Raising a lower bound with T1 and T2 operators, a few at a time: one C–C σ bond and one C–H σ bond of the molecule CCN=O with its C1–C2 bond stretched to 2.95 Å

The molecule C₂H₅NO (SMILES CCN=O, with its heavy atoms numbered from the left), with its C1–C2 bond stretched from 1.52 to 2.95 Å. Bond lengths in Å: C1–H5 1.09. We keep 4 electrons in 4 atom-centred combinations of RHF/cc-pVDZ orbitals, and freeze the other 28. They are 1 = sp(C1→H5), 2 = s(H5), 3 = p(C1→C2), 4 = sp(C2→C1).

Let a_p and b_p remove an up and a down electron from orbital p, and E_pq = a_p†a_q + b_p†b_q. Then H = Σ h_pq E_pq + ½ Σ (pq|rs) (E_pq E_rs − δ_qr E_ps) is defined by these rounded integrals, with h_pq = h_qp and (pq|rs) = (qp|rs) = (rs|pq). Any others are set to zero. That can drop small repulsion integrals, apart from their mean field, which we add to h. With that and the rounding, this H is only a model of the active space. Energies are in millihartree.
h11 = −1686, h22 = −1379, h33 = −1502, h44 = −1101, h12 = −426, h13 = −69, h14 = 3, h23 = 25, h24 = −2, h34 = −55
(11|11) = 802, (11|22) = 499, (11|33) = 556, (11|44) = 208, (22|22) = 804, (22|33) = 348, (22|44) = 170, (33|33) = 558, (33|44) = 252, (44|44) = 597
(12|12) = 15, (13|13) = 55, (23|23) = 7, (34|34) = 7
(11|12) = 8, (11|13) = 5, (11|24) = −3, (11|34) = −19, (22|12) = 29, (22|13) = −3, (22|23) = −27, (22|24) = −8, (22|34) = −5, (33|12) = −10, (33|13) = 18, (33|23) = 12, (33|34) = −9, (44|13) = 14, (44|23) = 7, (44|34) = −8
(12|23) = −4, (13|14) = −5, (13|34) = 2

E₀ is the lowest energy of this finite-basis H for N↑ = 2 up and N↓ = 2 down electrons. Write u_p = a_p†a_p and d_p = b_p†b_p for the occupations. ⟨H⟩ is linear in the moments, the expectation values of normal-ordered products, which make up the reduced density matrices (RDMs). As H is real, we can take the state to be real, so that a product and its adjoint have the same moment. We also average every state over exchanging up and down, so that ⟨d1⟩ = ⟨u1⟩ and so on. Minimizing ⟨H⟩ over all values of the moments that meet a chosen set of necessary conditions is a semidefinite program, and gives a lower bound (the variational 2-RDM method, or bootstrap).

The N-representability conditions that we impose are:
- Sum rules: ⟨(N↑ − 2)X⟩ = ⟨(N↓ − 2)X⟩ = 0, where X is 1, a_p†a_q or b_p†b_q.
- The square O†O has ⟨O†O⟩ ≥ 0 for every real combination O of the operators in a chosen basis, so that their moment matrix ⟨A†B⟩ is positive semidefinite. It has a block for each way of changing N↑ and N↓, up to exchanging them: a†a (with b†b and 1), a†b, aa, ba, a†a†, a†b†, a and a†. Complete blocks give the P (pair), Q (hole pair) and G (particle–hole) conditions.

For a cubic operator O, the three-body terms cancel in the anticommutator {O†, O} = O†O + OO†, which we take as its square. So ⟨{O†, O}⟩ ≥ 0 is one more condition on the same moments (Erdahl). Cubic operators in the basis get blocks of their own, with entries ⟨{A†, B}⟩. The blocks are a†aa (with b†ba) and b†aa, which if complete give the T2 condition, and aaa and baa, which give T1.

This H is small enough to diagonalize, so we do that first. To make a trial state, we take the main kets of the exact lowest state, and optimize and round their amplitudes. This trial state, which we don't normalize, gives an upper bound. In its kets, pq creates the singlet pair a_p†b_q† + a_q†b_p†, and pp creates a_p†b_p†.
ψ = 200|12 34⟩ + 184|11 34⟩ + 143|22 34⟩ + 109|11 44⟩ + 100|12 44⟩ + 72|12 33⟩ + 64|11 33⟩ + 64|22 44⟩ + 57|22 33⟩ − 18|11 24⟩ + 12|14 22⟩ + 10|13 24⟩ − 6|33 44⟩ − 5|24 33⟩ − 4|11 23⟩ + 3|23 44⟩ + 2|13 22⟩
Its energy is U ≈ −4426.772, and its correlation energy, counted from the determinant of its most occupied natural orbitals, is 79. The orbitals hold 1.11, 0.89, 0.94 and 1.06 electrons. By the gap we mean U minus the lower bound, and by a gain or loss a rise or fall of the lower bound. We also use E₀ to judge our progress and decide when to stop.

We start with every linear and quadratic operator in the basis. The bound is then −4428.478.

At each step we look for single operators or small groups that would rule out the current minimizer, and shortlist them, mainly by cheap estimates that use ψ. We try each candidate by solving again, and keep the one that raises the bound most per operator. Those that we show or work through are picked afterwards: the winner, and a sample that favours large gains and violations. Choices are made before rounding, and ties or very near ties are broken arbitrarily. Gains, losses and computed bounds follow from the rounded gaps, so a very small gain or loss shows as zero. Moments, matrix entries, weights and other diagnostics are each rounded from unrounded values, so they can disagree in the last digits, or show as zero when small. Numbers are computed in floating point unless they are called proved. Proved bounds are rounded outwards, and the windows between them come from the printed numbers, as do percentages. By the minimizer we mean the optimal moments, taken near their analytic centre if they aren't unique.

The dual solution is a certificate: it writes ⟨H⟩ as the bound plus nonnegative terms, such as weighted squares. A term's slack is its value in ψ, so the slacks add up to the gap and show where the bound, or ψ, falls short. In a tight certificate, an operator's square can therefore have a large weight only if the operator nearly annihilates ψ. A certificate's split into squares isn't unique, so squares that we quote in different places can come from different splits.

Step 1. The gap is 1.706. We try 22 candidates, and show 9.
Terms with most slack, taking at most one from each block: the square of u3 + d3 + 0.64 u4 − 1.67 + … with weight 87 has 0.52; the square of a1†b1 + 0.69 a2†b1 − 0.58 a1†b2 + 0.29 a3†b4 + … with weight 189 has 0.16; the square of b3a1 + b1a3 − 0.91 b3a2 − 0.91 b2a3 + … with weight 12 has 0.14.
(a) The minimizer has ⟨a1†b3†b1a3⟩ = −0.020 (−0.012 in ψ; coefficient 110 in ⟨H⟩, counting every term with this moment). For A = b3†a4a3 and B = b1†a4a1,
⟨{A†, A}⟩ = ⟨u3⟩ + ⟨u3u4⟩ − ⟨u3d3⟩ − ⟨u3d4⟩ = 0
⟨{A†, B}⟩ = −⟨a1†b3†b1a3⟩ = 0.0201, ⟨{B†, B}⟩ = ⟨u1⟩ + ⟨u1u4⟩ − ⟨u1d1⟩ − ⟨u1d4⟩ = 0.27
So O = A − 0.1B has ⟨{O†, O}⟩ = −0.0013, against 0.0011 in ψ.
Adding b1†a4a1 and b3†a4a3 gains 0.439, though neither helps alone.
(b) The minimizer has ⟨u1d3⟩ = 0.247 (0.251 in ψ) and ⟨a1†b3†b1a3⟩ = −0.020 (−0.012 in ψ; coefficient 110 in ⟨H⟩). For A = b3a2a1, B = b2a4a3 and C = b1a3a2,
⟨{A†, A}⟩ = 1 − ⟨u1⟩ − ⟨u2⟩ − ⟨u3⟩ + ⟨u1u2⟩ + ⟨u1d3⟩ + ⟨u2d3⟩ = 0
⟨{A†, B}⟩ = 0, ⟨{B†, B}⟩ = 1 − ⟨u2⟩ − ⟨u3⟩ − ⟨u4⟩ + ⟨u2d3⟩ + ⟨u2d4⟩ + ⟨u3u4⟩ = 0.001
⟨{A†, C}⟩ = −⟨a1†b3†b1a3⟩ = 0.020, ⟨{B†, C}⟩ = −⟨a1†b2†b4a2⟩ = 0.010, ⟨{C†, C}⟩ = 1 − ⟨u1⟩ − ⟨u2⟩ − ⟨u3⟩ + ⟨u1d2⟩ + ⟨u1d3⟩ + ⟨u2u3⟩ = 0.27
So O = A + 0.3B − 0.1C has ⟨{O†, O}⟩ = −0.0018, against 0.00059 in ψ.
Adding b3a2a1, b1a3a2 and b2a4a3 gains 0.564, though none of them helps alone.
(c) The minimizer has ⟨u1d3⟩ = 0.247 (0.251 in ψ) and ⟨a1†b3†b1a3⟩ = −0.020 (−0.012 in ψ; coefficient 110 in ⟨H⟩). For A = b3a2a1 and B = b1a3a2,
⟨{A†, A}⟩ = 1 − ⟨u1⟩ − ⟨u2⟩ − ⟨u3⟩ + ⟨u1u2⟩ + ⟨u1d3⟩ + ⟨u2d3⟩ = 0
⟨{A†, B}⟩ = −⟨a1†b3†b1a3⟩ = 0.0201, ⟨{B†, B}⟩ = 1 − ⟨u1⟩ − ⟨u2⟩ − ⟨u3⟩ + ⟨u1d2⟩ + ⟨u1d3⟩ + ⟨u2u3⟩ = 0.27
So O = A − 0.1B has ⟨{O†, O}⟩ = −0.0013, against 0.0011 in ψ.
Adding b3a2a1 and b1a3a2 gains 0.439, though neither helps alone.
Gains from other candidates: b1†a4a1, b2†a2a1 and b3†a4a3 → 0.564; b1†a4a1 and b2†a4a2 → 0.204; b1†a3a2 and b4†a2a1 → 0.198; b2†a4a2 and b3†a4a3 → 0.341; b3a2a1, b2a3a1 and b1a3a2 → 0.538; b4a2a1, b3a4a1 and b1a4a3 → 0.251.
We keep b1†a4a1 and b3†a4a3. To see why b3†a4a3 and b1†a4a1 go together, note that b3†a4a3|13 24⟩ = b1†a4a1|12 34⟩. These kets have amplitudes 10 and 200 in ψ, so they cancel in b3†a4a3 − 0.05 b1†a4a1. Its square averages to 0.00021 in ψ, against 0.00073 for b3†a4a3 alone. The new certificate has b1†a4a1 in the square of b3†a4a3 − 0.06 b1†a4a1, with weight 548, and its cross terms with b1†a4a1 supply 61 of the coefficient 110 of ⟨a1†b3†b1a3⟩ in ⟨H⟩.

Step 2. The gap is 1.267. We try 27 candidates, and show 10.
Slack in each block or other part of the certificate, leaving out any that rounds to zero: a†a 0.52, a†b 0.09, aa 0.03, ba 0.20, a†a† 0.02, a†b† 0.28, b†aa 0.13.
Terms with most slack: the square of u3 + d3 + 0.83 u4 − 1.4 + … with weight 176 has 0.22; the square of b3†a4a3 − 0.06 b1†a4a1 with weight 548 has 0.13.
(a) The minimizer has ⟨u1d3⟩ = 0.247 (0.251 in ψ) and ⟨u2u3⟩ = 0.202 (0.206 in ψ). For A = b1a3a2 and B = b2a3a1,
⟨{A†, A}⟩ = 1 − ⟨u1⟩ − ⟨u2⟩ − ⟨u3⟩ + ⟨u1d2⟩ + ⟨u1d3⟩ + ⟨u2u3⟩ = 0.26992
⟨{A†, B}⟩ = ⟨a1†b2†b1a2⟩ = 0.28964, ⟨{B†, B}⟩ = 1 − ⟨u1⟩ − ⟨u2⟩ − ⟨u3⟩ + ⟨u1u3⟩ + ⟨u1d2⟩ + ⟨u2d3⟩ = 0.31012
So O = A − 0.93B has ⟨{O†, O}⟩ = −0.00059, against 0.00042 in ψ.
Adding b2a3a1 and b1a3a2 gains 0.082, though neither helps alone.
(b) The minimizer has ⟨a1†b3†b1a3⟩ = −0.0150 (−0.0120 in ψ; coefficient 110 in ⟨H⟩). For A = b3†a4a3, B = b2†a2a1 and C = b1†a4a1,
⟨{A†, A}⟩ = ⟨u3⟩ + ⟨u3u4⟩ − ⟨u3d3⟩ − ⟨u3d4⟩ = 0.00083
⟨{A†, B}⟩ = 0, ⟨{B†, B}⟩ = ⟨u2⟩ + ⟨u1u2⟩ − ⟨u1d2⟩ − ⟨u2d2⟩ = 0.0018
⟨{A†, C}⟩ = −⟨a1†b3†b1a3⟩ = 0.0150, ⟨{B†, C}⟩ = −⟨a1†b2†b4a2⟩ = 0.0117, ⟨{C†, C}⟩ = ⟨u1⟩ + ⟨u1u4⟩ − ⟨u1d1⟩ − ⟨u1d4⟩ = 0.270
So O = A + 0.4B − 0.07C has ⟨{O†, O}⟩ = −0.00031, against 0.000070 in ψ.
Adding b2†a2a1 gains 0.125.
(c) The minimizer has ⟨a1†b3†b1a3⟩ = −0.0150 (−0.0120 in ψ; coefficient 110 in ⟨H⟩) and ⟨u1d4⟩ = 0.311 (0.305 in ψ). For A = b3†a4a3, B = b1†a4a1 and C = b2†a4a2,
⟨{A†, A}⟩ = ⟨u3⟩ + ⟨u3u4⟩ − ⟨u3d3⟩ − ⟨u3d4⟩ = 0.0008
⟨{A†, B}⟩ = −⟨a1†b3†b1a3⟩ = 0.0150, ⟨{B†, B}⟩ = ⟨u1⟩ + ⟨u1u4⟩ − ⟨u1d1⟩ − ⟨u1d4⟩ = 0.2699
⟨{A†, C}⟩ = −⟨a2†b3†b2a3⟩ = −0.0147, ⟨{B†, C}⟩ = −⟨a1†b2†b1a2⟩ = −0.2896, ⟨{C†, C}⟩ = ⟨u2⟩ + ⟨u2u4⟩ − ⟨u2d2⟩ − ⟨u2d4⟩ = 0.3101
So O = A − 0.9B − 0.8C has ⟨{O†, O}⟩ = −0.0026, against 0.00079 in ψ.
Adding b2†a4a2 gains 0.099.
Gains from other candidates: b1†a3a2 → 0.114; b1†a3a2, b2†a4a2 and b4†a4a1 → 0.372; b2†a2a1 and b4†a2a1 → 0.218; b2†a3a1 → 0.079; b3†a4a2 → 0.055; b4†a2a1 → 0.045; b4†a4a1 → 0.075.
We keep b2†a2a1, which takes two electrons from sp(C1→H5) and s(H5) and puts one into s(H5).

In tables, O combines the new operators, and perhaps some already in the basis, so that its square has a negative average at the minimizer.

Step 3. The gap is 1.142. We try 27 candidates, and show 7.
The minimizer has ⟨d3a3†a4⟩ = 0.1514 (0.1521 in ψ; coefficient −36 in ⟨H⟩). For A = b3†a4a3, B = b2†a2a1, C = b4†a4a3 and D = b1†a4a1,
⟨{A†, A}⟩ = ⟨u3⟩ + ⟨u3u4⟩ − ⟨u3d3⟩ − ⟨u3d4⟩ = 0.000840
⟨{A†, B}⟩ = 0, ⟨{B†, B}⟩ = ⟨u2⟩ + ⟨u1u2⟩ − ⟨u1d2⟩ − ⟨u2d2⟩ = 0.00181
⟨{A†, C}⟩ = ⟨a3†a4⟩ − ⟨d3a3†a4⟩ − ⟨d4a3†a4⟩ = 0.00045, ⟨{B†, C}⟩ = 0, ⟨{C†, C}⟩ = ⟨u4⟩ + ⟨u3u4⟩ − ⟨u3d4⟩ − ⟨u4d4⟩ = 0.0020
⟨{A†, D}⟩ = −⟨a1†b3†b1a3⟩ = 0.01346, ⟨{B†, D}⟩ = −⟨a1†b2†b4a2⟩ = 0.0098, ⟨{C†, D}⟩ = −⟨a1†b3†b1a4⟩ = 0.0008, ⟨{D†, D}⟩ = ⟨u1⟩ + ⟨u1u4⟩ − ⟨u1d1⟩ − ⟨u1d4⟩ = 0.269
So O = A + 0.3B − 0.2C − 0.06D has ⟨{O†, O}⟩ = −0.000078, against 0.000049 in ψ.
Adding b4†a4a3 gains 0.018.
Other candidates:
add | O | ⟨{O†, O}⟩ | in ψ | gain
b1†a3a2 | b3†a4a3 + 0.2 b2†a2a1 − 0.08 b1†a4a1 + 0.04 b1†a3a2 | −0.000087 | 0.000064 | 0.040
b1†a4a3, b4†a4a1 | b3†a4a3 + 0.9 b1†a4a3 − 0.3 b2†a2a1 + 0.05 b4†a4a1 | −0.00033 | 0.0010 | 0.020
b2†a4a2 | b1†a4a1 − b3†a4a3 + 0.9 b2†a4a2 | −0.0032 | 0.00082 | 0.137
b3†a2a1 | b3†a4a3 − 0.9 b3†a2a1 + 0.7 b2†a2a1 − 0.1 b1†a4a1 | −0.0010 | 0.0013 | 0.072
b4†a2a1 | b3†a4a3 + b4†a2a1 + 0.5 b2†a2a1 − 0.1 b1†a4a1 | −0.00059 | 0.00040 | 0.093
b2a3a1, b1a3a2 | b1a3a2 − 0.93 b2a3a1 | −0.00067 | 0.00042 | 0.116
We keep b2†a4a2, which takes two electrons from s(H5) and sp(C2→C1) and puts one into s(H5). Note that b1†a4a1|12 34⟩ = −b2†a4a2|12 34⟩ and b1†a4a1|13 24⟩ = b2†a4a2|12 34⟩. In ψ, |12 34⟩ and |13 24⟩ have amplitudes 200 and 10, so they cancel in b1†a4a1 + 0.95 b2†a4a2. Its square averages to 0.0002 in ψ, against 0.28 for b1†a4a1 alone. The new certificate has b2†a4a2 in the square of b1†a4a1 + 0.94 b2†a4a2 − 0.03 b3†a4a3 + …, with weight 291.

Step 4. The gap is 1.005. We try 28 candidates, and show 11.
(a) The minimizer has ⟨a1†b2†b4a3⟩ = 0.012 (0.004 in ψ; coefficient 0 in ⟨H⟩) and ⟨u1d4⟩ = 0.309 (0.305 in ψ). For A = b1†a4a1, B = b2†a4a2 and C = b3†a2a1,
⟨{A†, A}⟩ = ⟨u1⟩ + ⟨u1u4⟩ − ⟨u1d1⟩ − ⟨u1d4⟩ = 0.27165
⟨{A†, B}⟩ = −⟨a1†b2†b1a2⟩ = −0.28894, ⟨{B†, B}⟩ = ⟨u2⟩ + ⟨u2u4⟩ − ⟨u2d2⟩ − ⟨u2d4⟩ = 0.30732
⟨{A†, C}⟩ = −⟨a1†b2†b4a3⟩ = −0.01168, ⟨{B†, C}⟩ = ⟨a1†b2†b3a4⟩ = 0.01185, ⟨{C†, C}⟩ = ⟨u3⟩ + ⟨u1u2⟩ − ⟨u1d3⟩ − ⟨u2d3⟩ = 0.0014
So O = A + 0.92B + 0.5C has ⟨{O†, O}⟩ = −0.00031, against 0.0011 in ψ.
Adding b3†a2a1 gains 0.056.
(b) The minimizer has ⟨a1†b2†b4a3⟩ = 0.012 (0.004 in ψ; coefficient 0 in ⟨H⟩). For A = b4a4a3 and B = b2a4a1,
⟨{A†, A}⟩ = 1 − ⟨u3⟩ − 2⟨u4⟩ + ⟨u3u4⟩ + ⟨u3d4⟩ + ⟨u4d4⟩ = 0.00027
⟨{A†, B}⟩ = ⟨a1†b2†b4a3⟩ = 0.0117, ⟨{B†, B}⟩ = 1 − ⟨u1⟩ − ⟨u2⟩ − ⟨u4⟩ + ⟨u1u4⟩ + ⟨u1d2⟩ + ⟨u2d4⟩ = 0.27
So O = A − 0.04B has ⟨{O†, O}⟩ = −0.00023, against 0.00036 in ψ.
Adding b2a4a1 and b4a4a3 gains 0.015, though neither helps alone.
(c) The minimizer has ⟨u1d4⟩ = 0.309 (0.305 in ψ). For A = b1†a4a1, B = b2†a4a2 and C = b1†a3a2,
⟨{A†, A}⟩ = ⟨u1⟩ + ⟨u1u4⟩ − ⟨u1d1⟩ − ⟨u1d4⟩ = 0.27165
⟨{A†, B}⟩ = −⟨a1†b2†b1a2⟩ = −0.28894, ⟨{B†, B}⟩ = ⟨u2⟩ + ⟨u2u4⟩ − ⟨u2d2⟩ − ⟨u2d4⟩ = 0.30732
⟨{A†, C}⟩ = ⟨a1†a4†a3a2⟩ = 0.1898, ⟨{B†, C}⟩ = −⟨a1†b4†b3a2⟩ = −0.1968, ⟨{C†, C}⟩ = ⟨u1⟩ − ⟨u1d2⟩ − ⟨u1d3⟩ + ⟨u2u3⟩ = 0.22
So O = A + 0.9B − 0.05C has ⟨{O†, O}⟩ = −0.00023, against 0.00033 in ψ.
Adding b1†a3a2 gains 0.097.
Gains from other candidates: b1†a3a2, b3†a2a1 and b4†a4a1 → 0.265; b2†a3a1, b3†a2a1 and b4†a4a1 → 0.259; b2†a3a2 → 0.012; b2†a4a3 → 0.000; b3†a2a1 and b4†a4a1 → 0.143; b4†a2a1 → 0.080; b4†a4a2 → 0.009; b4†a4a3 → 0.005.
We keep b1†a3a2, which takes two electrons from s(H5) and p(C1→C2) and puts one into sp(C1→H5). The new certificate has b1†a3a2 in the square of b1†a4a1 − 0.98 b3†a4a3 + 0.85 b2†a4a2 − 0.07 b1†a3a2 + …, with weight 211.

Step 5. The gap is 0.908. We try 26 candidates, and show 7.
Terms with most slack: the square of u3 + d3 + 0.72 u2 − 1.8 + … with weight 155 has 0.14; the square of a1†b1† + 0.69 a1†b2† + 0.69 a2†b1† + 0.68 a2†b2† + … with weight 163 has 0.13; the square of b1†a4a1 − 0.93 b3†a4a3 + 0.85 b2†a4a2 − 0.27 b2†a2a1 + … with weight 217 has 0.06.
(a) The minimizer has ⟨a1†b2†b4a3⟩ = 0.012 (0.004 in ψ; coefficient 0 in ⟨H⟩). For A = b4a4a3 and B = b2a4a1,
⟨{A†, A}⟩ = 1 − ⟨u3⟩ − 2⟨u4⟩ + ⟨u3u4⟩ + ⟨u3d4⟩ + ⟨u4d4⟩ = 0.00029
⟨{A†, B}⟩ = ⟨a1†b2†b4a3⟩ = 0.0119, ⟨{B†, B}⟩ = 1 − ⟨u1⟩ − ⟨u2⟩ − ⟨u4⟩ + ⟨u1u4⟩ + ⟨u1d2⟩ + ⟨u2d4⟩ = 0.27
So O = A − 0.04B has ⟨{O†, O}⟩ = −0.00023, against 0.00036 in ψ.
Adding b2a4a1 and b4a4a3 gains 0.014, though neither helps alone.
(b) The minimizer has ⟨u2d3⟩ = 0.2204 (0.2186 in ψ) and ⟨a1†b2†b4a3⟩ = 0.012 (0.004 in ψ; coefficient 0 in ⟨H⟩). For A = b3†a2a1, B = b3†a4a3, C = b1†a4a1 and D = b4†a4a1,
⟨{A†, A}⟩ = ⟨u3⟩ + ⟨u1u2⟩ − ⟨u1d3⟩ − ⟨u2d3⟩ = 0.00144
⟨{A†, B}⟩ = ⟨a1†a2†a4a3⟩ = −0.00028, ⟨{B†, B}⟩ = ⟨u3⟩ + ⟨u3u4⟩ − ⟨u3d3⟩ − ⟨u3d4⟩ = 0.0011
⟨{A†, C}⟩ = −⟨a1†b2†b4a3⟩ = −0.0119, ⟨{B†, C}⟩ = −⟨a1†b3†b1a3⟩ = 0.0144, ⟨{C†, C}⟩ = ⟨u1⟩ + ⟨u1u4⟩ − ⟨u1d1⟩ − ⟨u1d4⟩ = 0.274
⟨{A†, D}⟩ = −⟨a2†b4†b3a4⟩ = 0.0190, ⟨{B†, D}⟩ = −⟨a1†b3†b4a3⟩ = −0.0087, ⟨{C†, D}⟩ = ⟨a1†a4⟩ − ⟨d1a1†a4⟩ − ⟨d4a1†a4⟩ = −0.004, ⟨{D†, D}⟩ = ⟨u4⟩ + ⟨u1u4⟩ − ⟨u1d4⟩ − ⟨u4d4⟩ = 0.40
So O = A − 0.9B + 0.1C − 0.07D has ⟨{O†, O}⟩ = −0.0011, against 0.0014 in ψ.
Adding b3†a2a1 and b4†a4a1 gains 0.168, and separately they gain 0.049 and 0.040.
Gains from other candidates: b1†a3a1, b3†a2a1 and b4†a4a1 → 0.212; b2†a3a1 → 0.020; b2†a3a2, b3†a2a1 and b4†a4a1 → 0.208; b3†a4a2 → 0.026; b4†a2a1 → 0.077.
We keep b3†a2a1 and b4†a4a1. The new certificate has b4†a4a1 in the square of b3†a4a3 − 0.92 b1†a4a1 − 0.76 b2†a4a2 + 0.03 b4†a4a1 + …, with weight 225.

Step 6. The gap is 0.740. We try 25 candidates, and show 8.
(a) For A = b4a4a3 and B = b1a4a1,
⟨{A†, A}⟩ = 1 − ⟨u3⟩ − 2⟨u4⟩ + ⟨u3u4⟩ + ⟨u3d4⟩ + ⟨u4d4⟩ = 0.00019
⟨{A†, B}⟩ = ⟨a1†b1†b4a3⟩ = 0.0081, ⟨{B†, B}⟩ = 1 − 2⟨u1⟩ − ⟨u4⟩ + ⟨u1u4⟩ + ⟨u1d1⟩ + ⟨u1d4⟩ = 0.223
So O = A − 0.04B has ⟨{O†, O}⟩ = −0.00010, against 0.00027 in ψ.
Adding b1a4a1 and b4a4a3 gains 0.005, though neither helps alone.
(b) The minimizer has ⟨u2d3⟩ = 0.2206 (0.2186 in ψ). For A = b3†a2a1, B = b4†a4a1, C = b3†a3a2 and D = b2†a4a1,
⟨{A†, A}⟩ = ⟨u3⟩ + ⟨u1u2⟩ − ⟨u1d3⟩ − ⟨u2d3⟩ = 0.00146
⟨{A†, B}⟩ = −⟨a2†b4†b3a4⟩ = 0.0192, ⟨{B†, B}⟩ = ⟨u4⟩ + ⟨u1u4⟩ − ⟨u1d4⟩ − ⟨u4d4⟩ = 0.398
⟨{A†, C}⟩ = −⟨u2a1†a3⟩ + ⟨d3a1†a3⟩ = −0.0149, ⟨{B†, C}⟩ = 0, ⟨{C†, C}⟩ = ⟨u3⟩ + ⟨u2u3⟩ − ⟨u2d3⟩ − ⟨u3d3⟩ = 0.40
⟨{A†, D}⟩ = −⟨a2†b2†b4a3⟩ = −0.0065, ⟨{B†, D}⟩ = ⟨a2†a4⟩ − ⟨d1a2†a4⟩ − ⟨d4a2†a4⟩ = 0.006, ⟨{C†, D}⟩ = 0, ⟨{D†, D}⟩ = ⟨u2⟩ + ⟨u1u4⟩ − ⟨u1d2⟩ − ⟨u2d4⟩ = 0.22
So O = A − 0.05B + 0.04C + 0.03D has ⟨{O†, O}⟩ = −0.00023, against 0.00029 in ψ.
Adding b2†a4a1 and b3†a3a2 gains 0.112, and separately they gain 0.049 and 0.025.
Gains from other candidates: b1†a2a1 → 0.001; b1†a3a1 → 0.044; b2†a3a1 → 0.028; b2†a4a1 → 0.049; b4†a3a2 → 0.015; b4†a4a3 → 0.047.
We keep b2†a4a1 and b3†a3a2.

Step 7. The gap is 0.628. We try 22 candidates, and show 9.
Slack by part: a†a 0.31, a†b 0.02, aa 0.04, ba 0.07, a†a† 0.04, a†b† 0.08, b†aa 0.07.
Terms with most slack: the square of u2 + d2 − 0.83 u4 − 0.96 + … with weight 60 has 0.15; the square of b3†a4a3 − 0.71 b1†a4a1 − 0.55 b2†a4a2 − 0.48 b3†a2a1 + … with weight 289 has 0.05; the square of a3†b3† + 0.6 a1†b1† − 0.31 a4†b4† + 0.23 a1†b2† + … with weight 54 has 0.05.
(a) The minimizer has ⟨u1d4⟩ = 0.309 (0.305 in ψ) and ⟨u4a2†a3⟩ = 0.0009 (0.0024 in ψ; coefficient 28 in ⟨H⟩). For A = b1†a4a1, B = b2†a4a2 and C = b2†a4a3,
⟨{A†, A}⟩ = ⟨u1⟩ + ⟨u1u4⟩ − ⟨u1d1⟩ − ⟨u1d4⟩ = 0.27265
⟨{A†, B}⟩ = −⟨a1†b2†b1a2⟩ = −0.28855, ⟨{B†, B}⟩ = ⟨u2⟩ + ⟨u2u4⟩ − ⟨u2d2⟩ − ⟨u2d4⟩ = 0.30564
⟨{A†, C}⟩ = −⟨a1†b2†b1a3⟩ = −0.00627, ⟨{B†, C}⟩ = −⟨d2a2†a3⟩ + ⟨u4a2†a3⟩ = 0.00621, ⟨{C†, C}⟩ = ⟨u2⟩ − ⟨u2d3⟩ − ⟨u2d4⟩ + ⟨u3u4⟩ = 0.00047
So O = A + 0.92B + 0.9C has ⟨{O†, O}⟩ = −0.00021, against 0.00052 in ψ.
Adding b2†a4a3 gains 0.041.
(b) The minimizer has ⟨u1d4⟩ = 0.309 (0.305 in ψ) and ⟨d2a3†a4⟩ = 0.1603 (0.1618 in ψ; coefficient −20 in ⟨H⟩). For A = b4†a2a1, B = b3†a2a1, C = b3†a3a2 and D = b4†a4a1,
⟨{A†, A}⟩ = ⟨u4⟩ + ⟨u1u2⟩ − ⟨u1d4⟩ − ⟨u2d4⟩ = 0.00015
⟨{A†, B}⟩ = ⟨a3†a4⟩ − ⟨d1a3†a4⟩ − ⟨d2a3†a4⟩ = 0.00011, ⟨{B†, B}⟩ = ⟨u3⟩ + ⟨u1u2⟩ − ⟨u1d3⟩ − ⟨u2d3⟩ = 0.00153
⟨{A†, C}⟩ = ⟨a1†b3†b4a3⟩ = 0.0053, ⟨{B†, C}⟩ = −⟨u2a1†a3⟩ + ⟨d3a1†a3⟩ = −0.0145, ⟨{C†, C}⟩ = ⟨u3⟩ + ⟨u2u3⟩ − ⟨u2d3⟩ − ⟨u3d3⟩ = 0.40
⟨{A†, D}⟩ = ⟨u1a2†a4⟩ − ⟨d4a2†a4⟩ = −0.0021, ⟨{B†, D}⟩ = −⟨a2†b4†b3a4⟩ = 0.0177, ⟨{C†, D}⟩ = 0, ⟨{D†, D}⟩ = ⟨u4⟩ + ⟨u1u4⟩ − ⟨u1d4⟩ − ⟨u4d4⟩ = 0.40
So O = A − 0.8B − 0.04C + 0.04D has ⟨{O†, O}⟩ = −0.00042, against 0.00025 in ψ.
Adding b4†a2a1 gains 0.067.
Gains from other candidates: b1†a2a1 → 0.006; b1†a4a3 → 0.050; b2†a3a1, b3†a4a2 and b4†a4a3 → 0.043; b3†a3a1 → 0.015; b3†a4a2 → 0.021; b4†a3a2 → 0.027; b4†a4a3 → 0.016.
We keep b4†a2a1, which takes two electrons from sp(C1→H5) and s(H5) and puts one into sp(C2→C1).

Step 8. The gap is 0.561. We try 18 candidates, and show 6.
The minimizer has ⟨u1d4⟩ = 0.3077 (0.3050 in ψ). For A = b4†a2a1, B = b4†a3a1, C = b3†a4a1 and D = b4†a4a1,
⟨{A†, A}⟩ = ⟨u4⟩ + ⟨u1u2⟩ − ⟨u1d4⟩ − ⟨u2d4⟩ = 0.00021
⟨{A†, B}⟩ = ⟨u1a2†a3⟩ − ⟨d4a2†a3⟩ = −0.00122, ⟨{B†, B}⟩ = ⟨u4⟩ + ⟨u1u3⟩ − ⟨u1d4⟩ − ⟨u3d4⟩ = 0.07224
⟨{A†, C}⟩ = −⟨a2†b3†b4a4⟩ = 0.00236, ⟨{B†, C}⟩ = −⟨a3†b3†b4a4⟩ = −0.07926, ⟨{C†, C}⟩ = ⟨u3⟩ + ⟨u1u4⟩ − ⟨u1d3⟩ − ⟨u3d4⟩ = 0.09866
⟨{A†, D}⟩ = ⟨u1a2†a4⟩ − ⟨d4a2†a4⟩ = −0.00219, ⟨{B†, D}⟩ = ⟨u1a3†a4⟩ − ⟨d4a3†a4⟩ = −0.0076, ⟨{C†, D}⟩ = ⟨a3†a4⟩ − ⟨d1a3†a4⟩ − ⟨d4a3†a4⟩ = −0.0563, ⟨{D†, D}⟩ = ⟨u4⟩ + ⟨u1u4⟩ − ⟨u1d4⟩ − ⟨u4d4⟩ = 0.399
So O = A − 0.48B − 0.44C − 0.07D has ⟨{O†, O}⟩ = −0.00015, against 0.00047 in ψ.
Adding b3†a4a1 and b4†a3a1 gains 0.152, and separately they gain 0.007 and 0.018.
Gains from other candidates: b1†a4a2 → 0.003; b1†a4a3 → 0.032; b3†a3a1 → 0.012; b3†a4a2 → 0.029; b4†a3a2 → 0.025.
We keep b3†a4a1 and b4†a3a1. Note that b4†a3a1|12 33⟩ = −b3†a4a1|12 44⟩. These kets have amplitudes 72 and 100 in ψ, so they cancel in b4†a3a1 + 0.72 b3†a4a1. Its square averages to 0.010 in ψ, against 0.074 for b4†a3a1 alone. The new certificate has b3†a4a1 in the square of b3†a4a1 + 0.64 b4†a3a1 − 0.21 b3†a3a2 + 0.16 b4†a4a1 + …, with weight 202, and its cross terms with b3†a4a1 supply −63 of the coefficient −76 of ⟨d1a3†a4⟩ in ⟨H⟩.

Step 9. The gap is 0.409. We try 21 candidates.
Terms with most slack: the square of u2 + d2 + 0.47 a1†a2 − 1.26 + … with weight 437 has 0.08; the square of a4†b4† + 0.85 a3†b3† + 0.4 a3†b4† + 0.4 a4†b3† + … with weight 160 has 0.042; the square of b3†a4a3 − 0.49 b3†a4a1 − 0.49 b3†a2a1 − 0.38 b1†a4a1 + … with weight 265 has 0.034.
As a check, we then solve for each operator not yet in block b†aa, with these gains: b1†a2a1 → 0.016; b1†a3a1 → 0.028; b1†a4a2 → 0.033; b1†a4a3 → 0.061; b2†a3a1 → 0.044; b2†a3a2 → 0.031; b2†a4a3 → 0.080; b3†a3a1 → 0.020; b3†a4a2 → 0.028; b4†a3a2 → 0.039; b4†a4a2 → 0.019; b4†a4a3 → 0.032.
The best of these is also the best of our candidates. We keep b2†a4a3, which takes two electrons from p(C1→C2) and sp(C2→C1) and puts one into s(H5).

Step 10. The gap is 0.329. We try 18 candidates, and show 5.
Slack by part: a†a 0.119, a†b 0.005, aa 0.017, ba 0.060, a†a† 0.016, a†b† 0.055, b†aa 0.057.
add | O | ⟨{O†, O}⟩ | in ψ | gain
b1†a2a1 | b1†a2a1 + 0.73 b4†a3a1 + 0.72 b3†a4a1 + 0.11 b4†a4a1 − 0.07 b2†a4a1 + 0.04 b1†a3a2 | −0.00017 | 0.00015 | 0.025
b1†a4a3 | b1†a4a3 + 0.8 b2†a4a3 + 0.1 b2†a4a1 − 0.06 b2†a4a2 | −0.00038 | 0.00028 | 0.118
b3†a4a2 | b2†a4a3 − 0.9 b4†a2a1 − 0.8 b2†a2a1 + 0.5 b3†a4a2 + 0.23 b4†a4a1 + 0.1 b1†a3a2 | −0.00038 | 0.00038 | 0.031
b4†a3a2 | b3†a2a1 − 0.53 b4†a3a2 − 0.26 b4†a3a1 + 0.2 b4†a4a1 | −0.00045 | 0.00028 | 0.040
b4†a4a3 | b4†a4a3 − 0.8 b2†a2a1 + 0.38 b3†a4a1 − 0.13 b3†a3a2 + 0.12 b4†a4a1 + 0.06 b1†a3a2 | −0.00016 | 0.00043 | 0.036
We keep b1†a4a3, which takes two electrons from p(C1→C2) and sp(C2→C1) and puts one into sp(C1→H5). The new certificate has b1†a4a3 in the square of b2†a4a3 + b1†a4a3 + 0.51 b3†a2a1 + 0.46 b2†a2a1 + …, with weight 250.

Step 11. The gap is 0.211. We try 16 candidates, and show 7.
Slack by part: a†a 0.081, a†b 0.014, ba 0.042, a†b† 0.036, b†aa 0.038.
Terms with most slack: the square of u2 + d2 + 0.56 u4 − 1.94 + … with weight 542 has 0.05; the square of a4†b4† + 0.78 a3†b3† + 0.39 a3†b4† + 0.39 a4†b3† + … with weight 122 has 0.027; the square of b3†a4a1 + 0.64 b4†a3a1 − 0.62 b3†a4a3 + 0.5 b1†a4a1 + … with weight 162 has 0.024.
The minimizer has ⟨a2†b4†b3a4⟩ = −0.0183 (−0.0200 in ψ; coefficient 0 in ⟨H⟩) and ⟨a2†b4†b3a3⟩ = −0.0059 (−0.0054 in ψ; coefficient 0 in ⟨H⟩). For A = b3†a2a1, B = b4†a3a2, C = b4†a3a1 and D = b4†a4a1,
⟨{A†, A}⟩ = ⟨u3⟩ + ⟨u1u2⟩ − ⟨u1d3⟩ − ⟨u2d3⟩ = 0.00164
⟨{A†, B}⟩ = ⟨a1†b4†b3a3⟩ = 0.00745, ⟨{B†, B}⟩ = ⟨u4⟩ + ⟨u2u3⟩ − ⟨u2d4⟩ − ⟨u3d4⟩ = 0.09675
⟨{A†, C}⟩ = −⟨a2†b4†b3a3⟩ = 0.00593, ⟨{B†, C}⟩ = ⟨u3a1†a2⟩ − ⟨d4a1†a2⟩ = −0.02810, ⟨{C†, C}⟩ = ⟨u4⟩ + ⟨u1u3⟩ − ⟨u1d4⟩ − ⟨u3d4⟩ = 0.0732
⟨{A†, D}⟩ = −⟨a2†b4†b3a4⟩ = 0.01828, ⟨{B†, D}⟩ = ⟨a1†a4†a3a2⟩ = 0.1870, ⟨{C†, D}⟩ = ⟨u1a3†a4⟩ − ⟨d4a3†a4⟩ = −0.0078, ⟨{D†, D}⟩ = ⟨u4⟩ + ⟨u1u4⟩ − ⟨u1d4⟩ − ⟨u4d4⟩ = 0.4011
So O = A − 0.57B − 0.3C + 0.21D has ⟨{O†, O}⟩ = −0.00042, against 0.00040 in ψ.
Adding b4†a3a2 gains 0.040.
Gains from other candidates: b1†a2a1 → 0.020; b1†a3a1 → 0.021; b1†a4a2 → 0.015; b2†a3a1 → 0.022; b2†a3a1 and b4†a4a3 → 0.040; b3†a4a2 → 0.020.
We keep b4†a3a2, which takes two electrons from s(H5) and p(C1→C2) and puts one into sp(C2→C1).

Steps 12 to 14, showing only what we keep:
step | gap | add | O | ⟨{O†, O}⟩ | in ψ | gain
12 | 0.171 | b1†a2a1 | b1†a4a1 + 0.94 b2†a4a2 + 0.9 b1†a2a1 − 0.7 b4†a2a1 + 0.3 b4†a3a1 + 0.16 b3†a3a2 | −0.00019 | 0.00020 | 0.021
13 | 0.150 | b2†a3a1 | (no short one found with round coefficients and a sizeable violation) | – | – | 0.016
14 | 0.134 | b4†a4a3 | b4†a4a3 + 0.48 b1†a3a2 + 0.46 b2†a3a1 − 0.09 b2†a4a1 − 0.08 b4†a3a1 + 0.06 b2†a4a2 | −0.00013 | 0.00016 | 0.011

With 18 operators added, the bound is −4426.895 and the gap is 0.123. We stop here, because little is left to gain in this way.

Gains from completing one block: a†aa → 0.093; b†aa → 0.035; aaa → 0.000; baa → 0.035.
Completing every cubic block would leave a gap of 0.030.

The sum-of-squares certificate for the conditions that we chose, rounded to rational numbers and verified in exact arithmetic, proves E₀ ≥ −4426.896. These are some of its main squares:
weight | operator | slack
553 | d2 + 0.96 u2 + 0.6 d4 − 1.99 + … | 0.039
175 | b2a2 + 0.82 b1a1 − 0.75 b2a1 − 0.75 b1a2 + … | 0.011
315 | b1†a4a1 + 0.94 b2†a4a2 − 0.22 b1†a4a3 − 0.16 b3†a4a3 + … | 0.001
294 | b3†a4a3 + 0.53 b4†a4a3 − 0.43 b3†a2a1 + 0.19 b1†a3a2 + … | 0.004
206 | b3†a4a1 + 0.74 b4†a3a1 + 0.41 b1†a2a1 − 0.28 b1†a4a3 + … | 0.004
76 | b4†a4a3 − 0.92 b2†a2a1 + 0.78 b1†a2a1 + 0.71 b3†a2a1 + … | 0.002
The operator b2a2 − 0.9 b1a2 takes an electron from the antibonding combination of s(H5) and sp(C1→H5), φ2 − 0.9φ1 (where φ_p is orbital p), which holds only 0.010 down electrons. So its square averages to only 0.010 in ψ, against 0.15 for b2a2 alone.

With the trial state, we have proved −4426.896 ≤ E₀ ≤ −4426.771, a window of 0.125, or 0.16% of ψ's correlation energy. Our earlier diagonalization gave E₀ ≈ −4426.802, so the lower bound is off by 0.094 and the upper by 0.031.